Spectral gap of a quantum graph with twelve vertices and 20 wires

The wires are CD, CE, DF, IK, JK of length 1; AC, BJ, CK, EL, FJ of length 2; AB, AJ, BE, BH, DG, FG, FI, GH, HI, IJ of length 4. The Hamiltonian is −d²/dx², with ψ continuous and outgoing slopes that add up to zero at each vertex, so λ₁ = 0. Bound the gap λ₂. How far does it fall when a wire is cut at its midpoint?

Bounds are rounded outwards (lower ones down, upper ones up). Percentages and ratios come from the printed bounds.

Cutting EL disconnects the graph, so rearrangement compares it only with an interval of the same length 55 (Nicaise): λ₂ ≥ π²/3025 ≥ 0.00326.

From above, take ψ linear on each wire, with A = −7, B = −5, C = −4, D = 1, E = −7, F = 2, G = 12, H = 8, I = 0, J = −3, K = −2, L = −9.

wire | ℓ | ∫ψ′² | ∫ψ | ∫ψ²
AB | 4 | 1 | −24 | 436/3
AC | 2 | 9/2 | −11 | 62
AJ | 4 | 4 | −20 | 316/3
BE | 4 | 1 | −24 | 436/3
BH | 4 | 169/4 | 6 | 196/3
BJ | 2 | 2 | −8 | 98/3
CD | 1 | 25 | −3/2 | 13/3
CE | 1 | 9 | −11/2 | 31
CK | 2 | 2 | −6 | 56/3
DF | 1 | 1 | 3/2 | 7/3
DG | 4 | 121/4 | 26 | 628/3
EL | 2 | 2 | −16 | 386/3
FG | 4 | 25 | 28 | 688/3
FI | 4 | 1 | 4 | 16/3
FJ | 2 | 25/2 | −1 | 14/3
GH | 4 | 4 | 40 | 1216/3
HI | 4 | 16 | 16 | 256/3
IJ | 4 | 9/4 | −6 | 12
IK | 1 | 4 | −1 | 4/3
JK | 1 | 1 | −5/2 | 19/3
all | 55 | 759/4 | −5 | 1700

With its mean removed, λ₂ ≤ (759/4)/(1700 − (−5)²/55) = 8349/74780 ≤ 0.1117.

On all such functions, ∫ψ′² − 0.111∫ψ² has the diagonal (0.63, 0.732, 2.778, 2.028, 1.491, 1.593, 0.306, 0.306, 1.269, 2.019, 2.352, 0.426) and the off-diagonals −1.0185 for ℓ = 1, −0.537 for ℓ = 2 and −0.324 for ℓ = 4. Of its pivots 0.630, 0.565, 2.19, 1.55, 0.478, 0.655, −0.381, 0.983, 1.35, 1.35, 0.856, 0.010, one is negative, so these functions' gap exceeds 0.111. The rest of a general ψ vanishes at the vertices, adds its energy without a cross term, and costs at least π²/16. By Cauchy–Schwarz, 1/λ₂ ≤ 1/0.111 + 16/π², so λ₂ ≥ 0.09407. Dividing the wires into equal elements, the same two arguments give:

length | nodes | lower | upper | width/upper | time
1 | 47 | 0.0990 | 0.1001 | 1.1% | 4 ms
1/2 | 102 | 0.09916 | 0.09942 | 0.26% | 10 ms
1/4 | 212 | 0.099198 | 0.099261 | 0.063% | 40 ms
1/8 | 432 | 0.099206 | 0.099223 | 0.017% | 0.2 s

On a wire of length ℓ, a solution of energy k² is fixed by its end values, which allows an exact count. The number of levels below k² is Σ⌊kℓ/π⌋ plus the number of negative Gaussian pivots of the vertex matrix with diagonal Σ cot kℓ and off-diagonals −1/sin kℓ.

Here every kℓ is below π, so only the pivots count.

k | pivots, A to L | count
0.31497 | 2.01, 1.79, 7.01, 4.97, 1.54, 2.18, −1.17, 3.18, 4.29, 4.14, 2.55, 0.00034 | 1
0.31498 | 2.01, 1.79, 7.01, 4.97, 1.54, 2.18, −1.18, 3.18, 4.29, 4.14, 2.55, −0.00029 | 2

The count alone gives 0.0992061 ≤ λ₂ ≤ 0.0992125, and its lower bound is 30 times the first one.

A cut only removes a constraint, so it cannot raise λ₂. The same count is repeated for each wire that lies on a loop.

cut | trial ψ at its vertices | new λ₂ ≥ | new λ₂ ≤ | change of midpoint
BH | −5, 8 | 0.059082 | 0.059083 | −40%
DG | 1, 12 | 0.070186 | 0.070187 | −29%
FG | 2, 12 | 0.072108 | 0.072110 | −27%
HI | 8, 0 | 0.067818 | 0.067819 | −32%
CD | −4, 1 | 0.059830 | 0.059831 | −40%
FJ | 2, −3 | 0.081944 | 0.081945 | −17%
AJ | −7, −3 | 0.091487 | 0.091488 | −7.8%
GH | 12, 8 | 0.062156 | 0.062157 | −37%
AC | −7, −4 | 0.081900 | 0.081901 | −17%
CE | −4, −7 | 0.047534 | 0.047535 | −52%
IJ | 0, −3 | 0.096754 | 0.096756 | −2.5%
AB | −7, −5 | 0.095463 | 0.095464 | −3.8%
BE | −5, −7 | 0.094117 | 0.094118 | −5.1%
BJ | −5, −3 | 0.085662 | 0.085663 | −14%
CK | −4, −2 | 0.095344 | 0.095345 | −3.9%
FI | 2, 0 | 0.096906 | 0.096907 | −2.3%
IK | 0, −2 | 0.086425 | 0.086426 | −13%
DF | 1, 2 | 0.095061 | 0.095062 | −4.2%
JK | −3, −2 | 0.097755 | 0.097756 | −1.5%

Among these, the largest fall is 52%, for CE.